Torsional levels of isopropylarsine

Let φ be the H–C–As–(lone pair) dihedral angle of isopropylarsine (SMILES CC(C)[AsH2]). In cm⁻¹, on 2π-periodic functions,

H = −F d²/dφ² + V, F = 3.91, V = 348 − 51 cos φ − 29 cos 2φ + 344 cos 3φ − 11 cos 4φ + 7 cos 5φ.

V was fitted to MP2/def2-TZVP energies along a relaxed scan (rms error 3 cm⁻¹), and F to the inverse reduced moment of inertia; the rounded numbers define H. Let E₀ < E₁ < … be the levels whose states are even in φ. Bound the ground level E₀ and the spacings above it, and find what they prove about the shape of isopropylarsine. All claims are about this model, not about experiment.

Bounds, including derived ones, the tabulated min U and any figure marked "at least", are rounded outwards (lower ones down, upper ones up). Percentages come from the printed numbers.

Between 0° and 180°, V peaks at 0° (608.0) and 121° (734.6). The well at 58° has V = 0.70 and V″ = 2888.9, so its harmonic quantum is √(2·3.91·2888.9) = 150.30 and its harmonic ground level 75.85. The well at 180° has V = 8.00 and V″ = 3512.0, so its harmonic quantum is √(2·3.91·3512.0) = 165.72 and its harmonic ground level 90.86.

For any S(φ), Barta's inequality with exp S gives E₀ ≥ min U, where U = V − 3.91(S″ + S′²). A cosine series S makes U a polynomial in cos φ, whose minimum is checked by Sturm's theorem.

S = 1.024 cos φ − 0.151 cos 2φ − 1.925 cos 3φ gives a U with the minima 69.40 at 50°, 69.37 at 69° and 69.38 at 180°.

S = 1.2837 cos φ − 0.30406 cos 2φ − 2.46336 cos 3φ + 0.0335 cos 4φ − 0.02832 cos 5φ − 0.1181 cos 6φ gives a U with the minima 73.152 at 44°, 73.149 at 60°, 73.157 at 76° and 73.151 at 180°.

cosines in S | best min U found | distance to the upper bound 73.723863, relative to the zero-point energy 73.0 | time
1 | 0.7 | 100% | 60 ms
2 | 2.9 | 97% | 80 ms
3 | 69.3 | 6.1% | 200 ms
4 | 69.3 | 6.1% | 200 ms
6 | 73.14 | 0.80% | 300 ms
8 | 73.56 | 0.22% | 500 ms
12 | 73.697 | 0.037% | 1.1 s

Excited levels need another argument. Keep cos mφ for m ≤ M. Within the omitted waves H ≥ 3.91m², and only the first 5 of them couple back, so a finite matrix bounds every level from below. That floor passes E₁ only from m ≈ √(88.33/3.91) = 4.8. The upper ends are Ritz values, and the results after this table use M = 24.

M | E₀ | E₁ | time
4 | [−13, 109] | [5, 139] | 6 ms
8 | [67.6, 77.3] | [82.8, 92.3] | 9 ms
12 | [73.694, 73.772] | [88.26, 88.43] | 10 ms
16 | [73.72384, 73.72395] | [88.3268, 88.3281] | 10 ms
20 | [73.723862, 73.723864] | [88.327145, 88.327149] | 20 ms
24 | [73.723862, 73.723863] | [88.327146, 88.327147] | 20 ms

In this table Barta's bound with 4 cosines is passed at M = 12. The lowest harmonic level, 75.85, is too high by at least 2.1.

With E₁ in [88.327146, 88.327147], the spacing E₁ − E₀ is 14.603 to 14.604. The same truncation works in the other sector, where the bounds are subtracted before rounding. Among sin mφ, the lowest level is 9.2360×10⁻⁵ to 9.2363×10⁻⁵ above E₀. E₀ is about 534.3 below the lowest peak, at 0°.

Which levels belong to the well at 180°? A Ritz vector's residual, over the certified distance to the neighbouring levels, bounds the error in any probability (Davis–Kahan), here by 0.0003. The weights from 121° to 180°, with its symmetric images, are:

level | energy | weight
E₀ | [73.723862, 73.723863] | ≤ 0.001
E₁ | [88.327146, 88.327147] | ≥ 0.999

So E₁ is the first of these levels to lie mostly in that range, and it is below the well's rim, 734.6. That conformer of isopropylarsine is 14.603 to 14.604 cm⁻¹ above the ground level. Against the well at 58°, the minima alone would say 7.30, and the harmonic levels 15.01.

Gaps and ratios use the printed bounds unless stated. Intermediate decimals and uncertified values are each rounded from full precision.